A quantum dot of 16 unit cubes in three layers

Layer 1:
· · · · ·
· · A · ·
· B C D E
· F G · ·
· · H · ·

Layer 2:
· · I · ·
· · J · ·
· · K L ·
M N O · ·
· · · · ·

Layer 3:
· · · · ·
· · · · ·
· · · P ·
· · · · ·
· · · · ·

Layers are stacked along z, with x to the right and y up the page. Bound the lowest eigenvalue λ of the continuum −∇² in the union of A to P, with ψ = 0 on its surface. Is the seven-point finite-difference eigenvalue a bound here?

Bounds are rounded outwards (lower ones down, upper ones up). Gaps come from the printed bounds.

Enlarging the dot lowers λ, so the enclosing 5×5×3 box gives λ ≥ π²(1/25 + 1/25 + 1/9) ≥ 1.886. The ball of the same volume 16, with a radius just under 1.5632, lies lower too (Faber–Krahn), so λ ≥ π²/1.5632² ≥ 4.038. Along a wall-to-wall chord of length ℓ, the kinetic energy is at least π²/ℓ² per unit probability. Summed over the axis-parallel chords through a point, 1/ℓ² is 1/16 + 1/16 + 1/4 = 3/8 in C; 1/16 + 1/9 + 1/4 = 61/144 in O; 1/16 + 1/4 + 1/4 = 9/16 in G and K; 1/4 + 1/4 + 1/4 = 3/4 in F; 1/16 + 1/9 + 1 = 169/144 in D; 1/16 + 1/4 + 1 = 21/16 in A, B and J; and no less in E, H, I, L, M, N and P. So λ ≥ 3π²/8 ≥ 3.701.

A plane section, which costs at least its own lowest level (certified separately), can replace two of the chords. Each cube then pays for its section and for the chord normal to it.

normal | sections and their lower bounds | a cheapest cube | λ ≥
x | ACGHIJKO 3.43; BFN 9.58; DLP 10.96; E, M 19.73 | C: 3.43 + π²/16 | 4.04
y | BCDEKLP 4.30; FGMNO 4.69; AJ 12.33; H, I 19.73 | C: 4.30 + π²/16 | 4.91
z | ABCDEFGH 4.14; IJKLMNO 7.63; P 19.73 | D: 4.14 + π²/9 | 5.23

The inscribed 1×3×2 box ACGJKO gives λ ≤ 49π²/36 ≤ 13.44. A better trial state mixes the normalized ground states of four boxes, each extended by zero: u₁ on ACGJKO (1×3×2, level 13.44), u₂ on BCFG (2×2×1, level 14.81), u₃ on CDKL (2×1×2, level 14.81) and u₄ on FGNO (2×1×2, level 14.81). Where they overlap, (∫uᵢuⱼ, ∫∇uᵢ·∇uⱼ) is (0.291, 1.77) for u₁u₂; (0.429, 2.60) for u₁u₃; (0.214, 1.30) for u₁u₄; (0.114, 0.283) for u₂u₃; (0.360, 2.67) for u₂u₄. These are rounded to the safe side, and ψ = 10u₁ + 6u₂ + 7u₃ + 4u₄ has ∫ψ² ≥ 339.956 and ∫|∇ψ|² ≤ 3672.142, so λ ≤ 10.81.

Hersch's method gives each shared face its own number p, and adds p∫ψ² over that face to the energy on one side and −p∫ψ² on the other, which changes nothing in total. Each cube then separates into intervals with these Robin coefficients at their ends (∞ at walls), and λ is at least the lowest cube's level. The table gives each interval's two coefficients and its ground state, with rounded constants and coordinates measured within the cube, and adds up the exact levels, each rounded down.

cube | x ends: ground state | y | z | level ≥
A | (∞, ∞): sin(πx) | (−2.2, ∞): sinh(2.14(1−y)) | (∞, 0.2): sin(1.69z) | 9.86 − 4.58 + 2.85 = 8.13
B | (∞, −1.7): sinh(1.55x) | (−0.8, ∞): sin(0.759(1−y)) | (∞, ∞): sin(πz) | −2.42 + 0.57 + 9.86 = 8.01
C | (1.7, 2.1): cos(1.68x − 0.79) | (0.4, 2.2): sin(1.32(1−y) + 0.54) | (∞, 0.5): sin(1.84z) | 2.83 + 1.75 + 3.37 = 7.95
D | (−2.1, 3.4): sinh(2.08(1−x) + 0.71) | (∞, ∞): sin(πy) | (∞, 0): sin(πz/2) | −4.35 + 9.86 + 2.46 = 7.97
E | (−3.4, ∞): sinh(3.39(1−x)) | (∞, ∞): sin(πy) | (∞, ∞): sin(πz) | −11.51 + 9.86 + 9.86 = 8.21
F | (∞, −0.9): sin(0.542x) | (∞, 0.8): sin(1.96y) | (∞, 0.9): sin(1.99z) | 0.29 + 3.83 + 3.97 = 8.09
G | (0.9, ∞): sin(1.99(1−x)) | (3.4, −0.4): sin(0.893y + 0.26) | (∞, 0.4): sin(1.79z) | 3.97 + 0.79 + 3.20 = 7.96
H | (∞, ∞): sin(πx) | (∞, −3.4): sinh(3.39y) | (∞, ∞): sin(πz) | 9.86 − 11.51 + 9.86 = 8.21
I | (∞, ∞): sin(πx) | (−3.4, ∞): sinh(3.39(1−y)) | (∞, ∞): sin(πz) | 9.86 − 11.51 + 9.86 = 8.21
J | (∞, ∞): sin(πx) | (−2, 3.4): sinh(1.98(1−y) + 0.67) | (−0.2, ∞): sin(1.43(1−z)) | 9.86 − 3.93 + 2.05 = 7.98
K | (∞, 1.9): sin(2.27x) | (0.3, 2): sin(1.25(1−y) + 0.56) | (−0.5, ∞): sin(1.17(1−z)) | 5.14 + 1.55 + 1.35 = 8.04
L | (−1.9, ∞): sinh(1.80(1−x)) | (∞, ∞): sin(πy) | (0, 3.4): cos(1.22z) | −3.24 + 9.86 + 1.50 = 8.12
M | (∞, −3.4): sinh(3.39x) | (∞, ∞): sin(πy) | (∞, ∞): sin(πz) | −11.51 + 9.86 + 9.86 = 8.21
N | (3.4, −1.5): sinh(1.43x + 0.45) | (∞, ∞): sin(πy) | (−0.9, ∞): sin(0.542(1−z)) | −2.06 + 9.86 + 0.29 = 8.09
O | (1.5, ∞): sin(2.17(1−x)) | (∞, −0.3): sin(1.35y) | (−0.4, ∞): sin(1.26(1−z)) | 4.72 + 1.82 + 1.59 = 8.13
P | (∞, ∞): sin(πx) | (∞, ∞): sin(πy) | (−3.4, ∞): sinh(3.39(1−z)) | 9.86 + 9.86 − 11.51 = 8.21

Hence λ ≥ 7.95, set by C, which beats the planes' 5.23. Subdividing tightens this. Each row below uses the optimal p on its grid for the lower bound, and Rayleigh–Ritz with piecewise triquadratic functions for the upper one. Graded parts grow as 1:3:5 from both ends.

parts per side | numbers p | functions | lower | upper | gap/upper | time
1 | 20 | 41 | 8.04 | 9.50 | 15% | 10 ms
2 equal | 272 | 627 | 8.38 | 9.29 | 9.8% | 60 ms
4 equal | 2624 | 6503 | 8.74 | 9.20 | 5.0% | 0.7 s
4 graded | 2624 | 6503 | 8.86 | 9.17 | 3.4% | 0.7 s
6 graded | 9360 | 23771 | 8.98 | 9.15 | 1.9% | 5.4 s

On a box, the seven-point Laplacian always underestimates λ. On this region it gives, in floating point:

spacing | inner points | eigenvalue | verdict
1/2 | 41 | 9.59 | too high
1/3 | 218 | 9.60 | too high
1/4 | 627 | 9.51 | too high
1/6 | 2525 | 9.39 | too high
1/8 | 6503 | 9.32 | too high

So it is not a lower bound here.